Exactly solvable pieces for the spin-3/2 Heisenberg model on a bond-depleted simple cubic lattice, J = (1, 1/3, 1/3)

Spins 3/2 sit on an infinite simple cubic lattice with 1/3 of its bonds removed. Its 3D cell has four sites (A, B1, B2, C), and B1(0,−1,−1) is B1 shifted by (0,−1,−1) cells. Each cell's eight bonds form three symmetry classes:
class 1, J₁ = 1: A–B1, A–B1(0,−1,−1), A–B2, A–B2(−1,−1,0) (making sheets)
class 2, J₂ = 1/3: B1–B2(−1,0,0), B1–B2(0,0,1) (making chains)
class 3, J₃ = 1/3: A–C, A–C(−1,0,−1) (making chains)
H = Σ J Sᵢ·Sⱼ counts each bond once, with ħ = 1. Bound the ground-state energy per site, e.

Decimal bounds are rounded outwards (lower ones down, upper ones up). Gaps and percentages come from the printed numbers.

Let cₖ be the mean of ⟨S·S⟩ over class k. The classes have 1, 1/2 and 1/2 bonds per site, so e = c₁ + (1/6)c₂ + (1/6)c₃. An operator inequality on a small piece, averaged over its symmetry copies, constrains c₁, c₂ and c₃ in any state. Minimizing e under such constraints gives a lower bound. A piece's sites are numbered as listed, and a sum of spins shares its letter with its quantum number.

Single bonds allow −15/4 ≤ c₁, c₂, c₃ ≤ 9/4, so e ≥ −5, with the optimum c = (−15/4, −15/4, −15/4).

Stars.
(a) On the four-arm star {A, B1, B2, B1(0,−1,−1), B2(−1,−1,0)}, K = S₂+S₃+S₄+S₅ and T = S₁+K give S₁·K = (1/2)T(T+1) − (1/2)K(K+1) − 15/8, with minimum −21/2 at (K, T) = (6, 9/2) (next −9 at (5, 7/2), then −15/2 at (4, 5/2)). Its four bonds of class 1 give 4c₁ ≥ −21/2, which the last optimum's −15 violates.
(b) The four-arm star {B1, A, B2(−1,0,0), B2(0,0,1), A(0,1,1)} has the levels of (a). Its bonds 1–2, 1–5 (class 1) and 1–3, 1–4 (class 2) give 2c₁ + 2c₂ ≥ −21/2, which the last optimum's −15 violates.
(c) On the six-arm star {A, B1, B2, C, B1(0,−1,−1), B2(−1,−1,0), C(−1,0,−1)}, K = S₂+…+S₇ and T = S₁+K give S₁·K = (1/2)T(T+1) − (1/2)K(K+1) − 15/8, with minimum −15 at (K, T) = (9, 15/2) (next −27/2 at (8, 13/2), then −12 at (7, 11/2)). Its bonds 1–2, 1–3, 1–5, 1–6 (class 1) and 1–4, 1–7 (class 3) give 4c₁ + 2c₃ ≥ −15, which the last optimum's −45/2 violates.
By (a), (b) and (c), e = (1/8)(4c₁) + (1/12)(2c₁ + 2c₂) + (1/12)(4c₁ + 2c₃) ≥ −21/16 − 7/8 − 5/4 = −55/16, now at c = (−21/8, −21/8, −9/4).

Trial states give upper bounds.
Put B1, B2 and C down and A up, reversing with each step along the first, second or third axis. Then 4 of 4, 2 of 2 and 2 of 2 bonds are antiparallel, so c = (−9/4, −9/4, −9/4) and e ≤ −3.
On each antiparallel bond, with i up and j down, now apply exp(−2iθ SˣᵢSʸⱼ), and write s = sin θ, u = cos θ. These gates commute, and a partner of spin S shortens a site's mean spin by u^(2S). Summing 2S over a site's partners gives m = 18 (A), 12 (B1, B2) and 6 (C). With g = uᵐ⁻¹, a gated bond's ⟨S·S⟩ is multiplied by gᵢgⱼ + s(gᵢ + gⱼ):
  c₁ = −(9/4)u²⁸ − (9/4)su¹¹ − (9/4)su¹⁷
  c₂ = −(9/4)u²² − (9/2)su¹¹
  c₃ = −(9/4)u²² − (9/4)su⁵ − (9/4)su¹⁷
At s = 0.07, c ≈ (−2.4048, −2.4383, −2.4383) and e ≤ −3.2175.

Each row keeps the pieces above it, except in the last column. Gaps run from the exact fractions above to the −3.2175 of the gated state, relative to its magnitude.
pieces added | inequalities kept for these pieces (the strongest for each left side) | e ≥ | gap | e ≥ from these and single bonds
single bonds | 6 | −5.0000 | 55% | −5.0000
stars | 10 | −3.4375 | 6.8% | −3.4375
Of the inequalities kept in all rows together, seven aren't printed above, as no bound in the table needs them.

So −3.4375 ≤ e ≤ −3.2175. The gated state leaves slack 0.8808 in (a), 0.8138 in (b) and 0.5042 in (c). Multiplied by 1/8, 1/12 and 1/12, that is 50%, 31% and 19% of the gap of 0.2200. With e ≤ −3.2175, the inequalities above force −2.625 ≤ c₁ ≤ −2.185; −3.065 ≤ c₂ ≤ −1.305; −3.130 ≤ c₃ ≤ −0.930.

Varying J₂ alone also uses:
  c₁ + 2c₂ ≥ −33/4, from equal weights on the three-arm star {B1, A, B2(−1,0,0), B2(0,0,1)}
The bound is then a broken line:
J₂ | optimal c | e ≥
0 to 4/3 | (−21/8, −21/8, −9/4) | −3 − (21/16)J₂
4/3 to 2 | (−9/4, −3, −3) | −11/4 − (3/2)J₂